Temple and Schur bounds for Cr₄ as a square with coupled diagonals

All 4 sites are Cr³⁺ (s = 3/2). H = Σ J Sᵢ·Sⱼ over 6 bonds (model values, cm⁻¹):
J = 18 on 2–3
J = 16 on 1–2, 3–4
J = 12 on 1–4
J = 8 on 1–3, 2–4
Bound E(S), the lowest energy of total spin S, and find the ground state's spin.

Bounds are rounded outwards (lower ones down, upper ones up), and the terms of Schur's sum are rounded up. Errors and differences come from the printed numbers.

With S(…) summing spins, H is H₀ = 8 S₁·S₃ + 8 S₂·S₄ + 16 S(1,3)·S(2,4) plus V = −4 S₁·S₄ + 2 S₂·S₃. If S(1,3) and S(2,4) have spins a and b, H₀ has Kambe's levels ε = −4 a(a+1) − 4 b(b+1) + 8 S(S+1) − 60. Piece by piece,
  −4 S₁·S₄ ≥ −4×(3/2)×(3/2) = −9
  2 S₂·S₃ ≥ −2×(3/2)×(3/2 + 1) = −7.5
So V ≥ −9 − 7.5 = −16.5.

By Weyl, a sector's nth level is at least its nth ε − 16.5; ρ is this bound for n = 2. Its first Kambe state has ⟨H⟩ = η ≥ E, where each bond of V adds J × projection factors × the dot product of the groups it joins. V's squared elements w to other states follow from 6j symbols, and only nonzero ones are listed. Temple gives E ≥ η − Σw/(ρ − η) if η < ρ. The Schur complement gives E ≥ L if L < ρ and Σ w/(ε − 16.5 − L) ≤ η − L.

S = 0, 4 multiplets: (a, b) = (3, 3) at ε = −156, (2, 2) at −108, (1, 1) at −76, (0, 0) at −60.
  η = −156 − 4×(1/2)×(1/2)×(−12) + 2×(1/2)×(1/2)×(−12) = −150, and ρ = −124.5.
  To (2, 2) at −108: w = (−4 + 2)²×63/80 = 3.15
  Temple: E ≥ −150 − 3.15/25.5 ≥ −150.1236.
  Schur: L = −150.123 works, as 3.15/25.623 ≤ 0.122937 ≤ 0.123.

S = 1, 9 multiplets: (a, b) = (3, 3) at ε = −140, (2, 3) at −116, (3, 2) at −116, (2, 2) at −92, …
  η = −140 − 4×(1/2)×(1/2)×(−11) + 2×(1/2)×(1/2)×(−11) = −134.5, and ρ = −132.5.
  To (2, 3) at −116: w = (−4 − 2)²×1/4 = 9
  To (3, 2) at −116: w = (−4 − 2)²×1/4 = 9
  To (2, 2) at −92: w = (−4 + 2)²×7/10 = 2.8
  Temple: E ≥ −134.5 − 20.8/2 ≥ −144.9000.
  Schur: L = −137.9177 works, as 9/5.4177 + 9/5.4177 + 2.8/29.4177 ≤ 1.66123 + 1.66123 + 0.09519 = 3.41765 ≤ 3.4177.

Diagonalization certifies −150.070091 ≤ E(0) ≤ −150.070090. Errors from that upper end, relative to η − E ≈ −150 + 150.07009 = 0.07009, with Schur and Ritz keeping the lowest Kambe states exactly:
  Weyl: ≥ −172.5 (32002%)
  Temple: ≥ −150.1236 (76%)
  1 state: ≥ −150.123 (75%), ≤ −150 (100%)
  2 states: ≥ −150.070151 (0.087%), ≤ −150.06989 (0.29%)
  3 states: ≥ −150.070091 (<0.01%), ≤ −150.070090 (<0.01%)
With the true second level, about −105.251, in place of ρ, Temple's formula would give −150 − 3.15/44.749 ≈ −150.07039, an error of 0.43%.

For other spins Weyl gives E(2) ≥ −124.5 from (3, 3), E(3) ≥ −76.5 from (3, 3), E(4) ≥ −12.5 from (3, 3), and no less for the rest. So S = 0 is lowest, by between −137.9177 + 150.07009 = 12.15239 and −134.5 + 150.070091 = 15.570091 cm⁻¹.